Which of P, Q, G, T1 and T2 are needed: 7 electrons in 6 orbitals of Cl···Cl···NO with Cl1 2.45 Å from Cl2 and 2.14 Å from N

The reacting complex Cl···Cl···NO, with Cl1 2.45 Å from Cl2 and 2.14 Å from N, in a straight line. It lies in the xy plane. Bond lengths in Å: N–O 1.20. We keep 7 electrons in 6 localized ROHF/6-31G orbitals of the doublet, and freeze the other 42. Filled in the mean field: 1 = σ(Cl1–Cl2), 2 = πz(N–O), 3 = π(N–O). Half filled: 4 = π*(N–O). Empty: 5 = πz*(N–O), 6 = σ*(Cl1–Cl2).

H = Σ h_pq E_pq + ½ Σ (pq|rs)(E_pq E_rs − δ_qr E_ps), where E_pq = a_p†a_q + b_p†b_q, and a and b annihilate up and down electrons. Our bounds are for this finite model, defined by these rounded integrals, with h_pq = h_qp, (pq|rs) = (qp|rs) = (rs|pq) and all others zero. Repulsion integrals under 8 were replaced by their mean field. All energies are in millihartree.
h11 = −1802, h22 = −3131, h33 = −3190, h44 = −2601, h55 = −2765, h66 = −1681, h13 = −107, h14 = −241, h16 = −158, h25 = 172, h34 = 166, h36 = 61, h46 = 284
(11|11) = 408, (11|22) = 159, (11|33) = 161, (11|44) = 200, (11|55) = 173, (11|66) = 380, (22|22) = 587, (22|33) = 557, (22|44) = 465, (22|55) = 561, (22|66) = 203, (33|33) = 630, (33|44) = 492, (33|55) = 521, (33|66) = 205, (44|44) = 515, (44|55) = 514, (44|66) = 252, (55|55) = 615, (55|66) = 230, (66|66) = 383
(14|14) = 29, (16|16) = 124, (23|23) = 24, (24|24) = 14, (25|25) = 187, (34|34) = 149, (35|35) = 16, (36|36) = 14, (45|45) = 22, (46|46) = 56
(11|13) = −12, (11|14) = −28, (11|16) = 9, (11|25) = 18, (11|34) = 25, (11|36) = 9, (11|46) = 54, (22|13) = 17, (22|14) = 55, (22|16) = 28, (22|25) = −75, (22|34) = −66, (22|36) = −15, (22|46) = −95, (33|13) = 15, (33|14) = 56, (33|16) = 27, (33|25) = −93, (33|34) = −109, (33|36) = −8, (33|46) = −99, (44|13) = 26, (44|14) = 61, (44|16) = 22, (44|25) = 42, (44|34) = 38, (44|36) = −38, (44|46) = −106, (55|13) = 27, (55|14) = 67, (55|16) = 31, (55|25) = 33, (55|34) = 12, (55|36) = −36, (55|46) = −114, (66|16) = 32, (66|25) = 34, (66|34) = 38, (66|46) = 29
(13|14) = 11, (13|16) = 12, (13|25) = 15, (13|34) = 15, (13|46) = −14, (14|16) = 41, (14|25) = 14, (14|34) = 12, (14|36) = −12, (14|46) = −33, (16|36) = −8, (16|46) = −18, (23|35) = −9, (23|45) = 18, (24|35) = 15, (25|34) = 137, (25|36) = −34, (25|46) = −21, (34|36) = −36, (34|46) = −18, (36|46) = 20

We want the energy E of the lowest doublet to within 10. In which order should the standard conditions be added, and which make others redundant? The variational 2-RDM (two-electron reduced density matrix) lower bound, or bootstrap, is a semidefinite program. Its unknowns are the one- and two-body moments (expectation values), and it minimizes ⟨H⟩ under conditions that the true state meets. The moments that it finds, the minimizer, need not be those of any state. They can be taken real, and averaged over spin rotations and the changes of orbitals' signs that leave H unchanged. For an open shell, averaging over rotations makes the program smaller but the bound weaker. They obey the sum rules ⟨N⟩ = 7, ⟨E_pq N⟩ = 7⟨E_pq⟩ and ⟨S²⟩ = ¾. The usual conditions are ⟨O†O⟩ ≥ 0 for every O that removes two electrons (the P condition), adds two (Q) or moves one (G), and each splits into a singlet and a triplet block by the spin of O. We start with Q alone. We leave aside doublet T2, which is by far the largest block. At each step we try several further conditions, and keep the cheapest that meets the target, or else the cheapest that gains at least half as much as the best.

For orbital 1, say, α1 = a1†a1, β1 = b1†b1, α1′ = 1 − α1, n1 = E11, m1 = 2 − n1, q1 = n1 − 1, S1 is its spin, and z1, s1 and d1 project on zero, single and double occupation. A configuration lists the number of electrons in each orbital. The upper bound comes from a trial state, here the lowest doublet eigenvector, at −11753.616. Its main configurations, with their weights rounded down, are 222100 83.0%, 122101 4.0%, 022102 3.7%, 202120 3.4%, 211210 2.1%, 122200 0.64%. Numbers are computed in floating point unless they are called proved. Proved bounds are rounded outwards. Unproved energies and gains can be off by 1 in their last digit, as we round them so that they add up. Working uses the printed numbers, an expectation value given without working uses the unrounded moments, and a 0 may be a small number rounded.

Step 1. Q alone gives −12671.180, which leaves a gap of 917.564. We show a few of the moments, rounded, in units of 10⁻³. We mostly pick ones that differ a lot from the trial state's, or that a test below depends on.
moment | meaning | trial state | minimizer
d5 | πz*(N–O) doubly occupied | 42 | −1463
d6 | σ*(Cl1–Cl2) doubly occupied | 43 | −1343
n6 | electrons in σ*(Cl1–Cl2) | 144 | −343
S5·S6 | spin correlation of πz*(N–O) and σ*(Cl1–Cl2) | 0 | −1471
E64 | an electron from π*(N–O) to σ*(Cl1–Cl2) | 112 | −488
E64n6 | an electron from π*(N–O) to σ*(Cl1–Cl2), times electrons in σ*(Cl1–Cl2) | 23 | −488
E52E64 | electrons from πz(N–O) to πz*(N–O) and from π*(N–O) to σ*(Cl1–Cl2) | 35 | 776
Against the trial state, the minimizer changes the terms of H that move no electrons by −918.26. Among the others, it saves most on moving an electron from π*(N–O) to σ*(Cl1–Cl2) (−134.07).

To find the numbered tests, we scan thousands of simple inequalities at the minimizer, and pick a few that it breaks, favouring short ones with a large estimated gain.

(1) This tests the spins and occupations of σ*(Cl1–Cl2) with the G operators u = α6 and v = β6.
⟨u†u⟩ = ⟨α6⟩ = −172, which is already impossible
⟨v†v⟩ = ⟨β6⟩ = −172, which is already impossible
⟨u†v⟩ = ⟨α6β6⟩ = −1343
For O = u + v, ⟨O†O⟩ = −172 + (−172) + 2(−1343) = −3030, which is impossible. The trial state gives 230.

(2) This tests the amplitude for moving an electron from π*(N–O) to σ*(Cl1–Cl2) with the P operators u = a6b6, v = a4b6 and w = b4a6.
⟨u†u⟩ = ⟨α6β6⟩ = −1343, which is already impossible
⟨v†v⟩ = ⟨α4β6⟩ = −229, which is already impossible
⟨w†w⟩ = ⟨β4α6⟩ = −229, which is already impossible
⟨u†v⟩ = ⟨a6†a4β6⟩ = −244
⟨u†w⟩ = ⟨−b6†b4α6⟩ = 244
⟨v†w⟩ = ⟨−a4†b6†b4a6⟩ = 0
For O = 4u + v − w, ⟨O†O⟩ = 16(−1343) + (−229) + (−229) + 8(−244) − 8(244) − 2(0) = −25850, which is impossible. The trial state gives 997.

Erdahl's T1 condition is ⟨O†O + OO†⟩ ≥ 0 for any sum O of products of three annihilators. The three-body terms cancel. T2 is like T1, but for products of a creator followed by two annihilators. Doublet or quartet limits O to that spin.
A condition's cost is its number of Lagrange multipliers: one for an equation or inequality, and r(r + 1)/2 for each spin block with r rows, which makes 2034 for P, Q and G. Its least eigenvalue is that of its matrix at the current minimizer, in the moments' units, with a row for each distinct product of operators. Its gain is the rise in the bound when we add it and solve again.
condition | cost | least eigenvalue | gain
singlet P | 231 | −1483 | 457.015
triplet P | 120 | −253 | 234.984
singlet G | 666 | −3720 | 868.455
triplet G | 666 | −1738 | 439.985
doublet T1 | 2485 | −1491 | 861.479
quartet T1 | 210 | −253 | 273.288
quartet T2 | 4095 | −1739 | 707.225
We keep singlet P, and the gap falls to 460.549.

Step 2.
moment | meaning | trial state | minimizer
m1 | holes in σ(Cl1–Cl2) | 143 | 892
n6 | electrons in σ*(Cl1–Cl2) | 144 | 741
z1 | σ(Cl1–Cl2) empty | 45 | 11
m1n6 | holes in σ(Cl1–Cl2) times electrons in σ*(Cl1–Cl2) | 219 | 1620
E64 | an electron from π*(N–O) to σ*(Cl1–Cl2) | 112 | 399

(3) This tests a diagonal element of T1 on σ(Cl1–Cl2) and σ*(Cl1–Cl2), with u = a1b1a6, writing (u,v) for ⟨u†v + vu†⟩.
(u,u) = ⟨α1β1α6 + α1′β1′α6′⟩ = ⟨α6 + α1′β1′ − α1′α6 − β1′α6⟩ = 371 + 11 − 429 − 381 = −428, which is impossible. The trial state gives 7.5.

(4) An orbital that is empty or doubly occupied acts as a spin ½ (Anderson's pseudospin), which adding a pair flips. W = ¼[(n1 − 1)(n6 − 1) + (E16² + E61²)] is a product of the pseudospins of σ(Cl1–Cl2) and σ*(Cl1–Cl2). It is ¼ or −¾ if neither is singly occupied, and otherwise 0. So W ≥ −¾(1 − s1).
⟨¾(1 − s1) + W⟩ = ⟨½ − ½ m1 + ¼ n6 + (3/2) z1 − ¼ m1n6 + ½ E61²⟩ = 500 − ½(892) + ¼(741) + (3/2)(11) − ¼(1620) + ½(−52) ≈ −175, which is impossible. The trial state gives 288.

condition | cost | least eigenvalue | gain
triplet P | 120 | −331 | 91.990
singlet G | 666 | −1066 | 432.595
triplet G | 666 | −310 | 58.188
doublet T1 | 2485 | −553 | 407.004
quartet T1 | 210 | −382 | 146.701
quartet T2 | 4095 | −673 | 297.493
We keep singlet G, and the gap falls to 27.954.

Step 3.
moment | meaning | trial state | minimizer
n5 | electrons in πz*(N–O) | 114 | 436
q4 | excess electrons in π*(N–O) | 31 | −189
z1 | σ(Cl1–Cl2) empty | 45 | 67
S1·S4 | spin correlation of σ(Cl1–Cl2) and π*(N–O) | −17 | −93
E64 | an electron from π*(N–O) to σ*(Cl1–Cl2) | 112 | 250

(5) The spin of π*(N–O) can couple to σ(Cl1–Cl2) only while that holds one electron, and S1·S4 is −¾ in a singlet and ¼ in a triplet. So S1·S4 ≥ −¾ s1.
⟨¾ s1 + S1·S4⟩ = ¾(24) + (−93) = −75, which is impossible. The trial state gives 22.3.

(6) This tests the amplitude for moving an electron from σ(Cl1–Cl2) to π*(N–O) with the T2 operators u = b1†a1a4 and v = b6†a1a6.
(u,u) = ⟨α1β1′α4 + α1′β1α4′⟩ = ⟨α1′ − α1′β1′ − α1′α4 + β1′α4⟩ = 79 − 67 − 55 + (−8) = −51, which is already impossible
(v,v) = ⟨α1α6β6′ + α1′α6′β6⟩ = ⟨α6 − α1′α6 + α1′β6 − α6β6⟩ = 66 − 64 + 59 − 81 = −20, which is already impossible
(u,v) = ⟨−a4†b6†b1a6⟩ = −14
For O = 2u + v, (O,O) = 4(−51) + (−20) + 4(−14) = −280, which is impossible. The trial state gives 93.

condition | cost | least eigenvalue | gain
triplet P | 120 | −55 | 4.653
triplet G | 666 | −104 | 10.404
doublet T1 | 2485 | −60 | 17.191
quartet T1 | 210 | −80 | 11.735
quartet T2 | 4095 | −157 | 15.399
We keep quartet T1, and the gap falls to 16.219.

Step 4.
moment | meaning | trial state | minimizer
n5 | electrons in πz*(N–O) | 114 | 236
q4 | excess electrons in π*(N–O) | 31 | −93
z1 | σ(Cl1–Cl2) empty | 45 | 58
S4·S5 | spin correlation of π*(N–O) and πz*(N–O) | 0 | 31
E43² | a pair from π(N–O) to π*(N–O) | −4 | −94
Against the trial state, the minimizer changes the terms of H that move no electrons by +31.04. Among the others, it saves most on moving a pair from π(N–O) to π*(N–O) (−13.30), then an electron from π*(N–O) to σ*(Cl1–Cl2) (−8.39), then two electrons from πz(N–O) and π(N–O) to π*(N–O) and πz*(N–O) (−8.06).

(7) This tests the spins and occupations of πz(N–O), π*(N–O) and πz*(N–O) with the T1 operators u = a2b4a5, v = a2a4b5 and w = b2a4a5.
(u,u) = ⟨α2β4α5 + α2′β4′α5′⟩ = ⟨α2′ − α2′β4 − α2′α5 + β4α5⟩ = 61 − 43 − 61 + 34 = −9, which is already impossible
(v,v) = ⟨α2α4β5 + α2′α4′β5′⟩ = ⟨α2′ − α2′α4 − α2′β5 + α4β5⟩ = 61 − 28 − 48 + 34 = 19
(w,w) = ⟨β2α4α5 + β2′α4′α5′⟩ = ⟨β2′ − β2′α4 − β2′α5 + α4α5⟩ = 61 − 43 − 48 + 55 = 25
(u,v) = ⟨−a4†b5†b4a5⟩ = 21
(u,w) = ⟨−a2†b4†b2a4⟩ = 15
(v,w) = ⟨−a2†b5†b2a5⟩ = −13
For O = 3u − 2v − w, (O,O) = 9(−9) + 4(19) + 25 − 12(21) − 6(15) + 4(−13) = −374, which is impossible. The trial state gives 20.7.

(8) This tests the amplitude for moving an electron from σ(Cl1–Cl2) to σ*(Cl1–Cl2) with the T2 operators u = b1†a1a4, v = b1†a1a6 and w = b4†a1a4.
(u,u) = ⟨α1β1′α4 + α1′β1α4′⟩ = ⟨α1′ − α1′β1′ − α1′α4 + β1′α4⟩ = 69 − 58 − 39 + 18 = −10, which is already impossible
(v,v) = ⟨α1β1′α6 + α1′β1α6′⟩ = ⟨α1′ − α1′β1′ − α1′α6 + β1′α6⟩ = 69 − 58 − 61 + 61 = 11
(w,w) = ⟨α1α4β4′ + α1′α4′β4⟩ = ⟨α4 − α1′α4 + α1′β4 − α4β4⟩ = 453 − 39 + 18 − 18 = 414
(u,v) = ⟨−a6†a4α1′ + a6†a4β1′⟩ = −13 + 17 = 4
(u,w) = ⟨b4†b1α1′ − b4†b1α4⟩ = 5 − 55 = −50
(v,w) = ⟨−a6†b4†b1a4⟩ = −95
For O = 4u + 3v + w, (O,O) = 16(−10) + 9(11) + 414 + 24(4) + 8(−50) + 6(−95) = −521, which is impossible. The trial state gives 189.

condition | cost | least eigenvalue | gain
triplet P | 120 | 13 | 0.000
triplet G | 666 | −14 | 1.294
doublet T1 | 2485 | −37 | 7.470
quartet T2 | 4095 | −30 | 4.261
The last addition has cut the gain of triplet P from 4.653 to 0.000. We keep doublet T1, and the gap falls to 8.749.

That meets the target. Have later blocks made earlier ones redundant? We try without each, as long as one of P, Q and G stays whole to keep the moments bounded.
without | cost saved | gap
singlet P | 231 | 8.905
singlet G | 666 | 52.752
quartet T1 | 210 | 10.763
doublet T1 | 2485 | 16.219
We drop singlet P, the most costly that the target can spare.

without | cost saved | gap
singlet G | 666 | 54.329
quartet T1 | 210 | 11.096
doublet T1 | 2485 | 32.734
The target needs each of these.

T2′ extends T2 by letting each of its two squares add its own single annihilators, on any of the same orbitals, to O.
We are left with singlet Q, triplet Q, singlet G, quartet T1 and doublet T1, which cost 3712 and leave 8.905. For comparison, P, Q and G leave 17.550, and all nine blocks leave 6.804. Adding all of T2′ to those, at a cost of 30201, would leave 1.091.

For the member of the multiplet with Sz = S, which S₊ annihilates, instead of the average over rotations, P, Q and G alone would cost 5772 and leave an energy gap of 7.246.

For the conditions that we kept, the Lagrange multipliers write H as a constant plus terms with nonnegative expectation values (a sum-of-squares certificate, too long to print). Rounding them and the trial state, checking in exact arithmetic and rounding the result outwards proves −11762.522 ≤ E ≤ −11753.616.
Evaluating the certificate in the trial state shows where the remaining gap is, rounded so as to add up: 1.190 in singlet Q, 0.582 in triplet Q, 3.850 in singlet G, 0.406 in quartet T1 and 2.877 in doublet T1.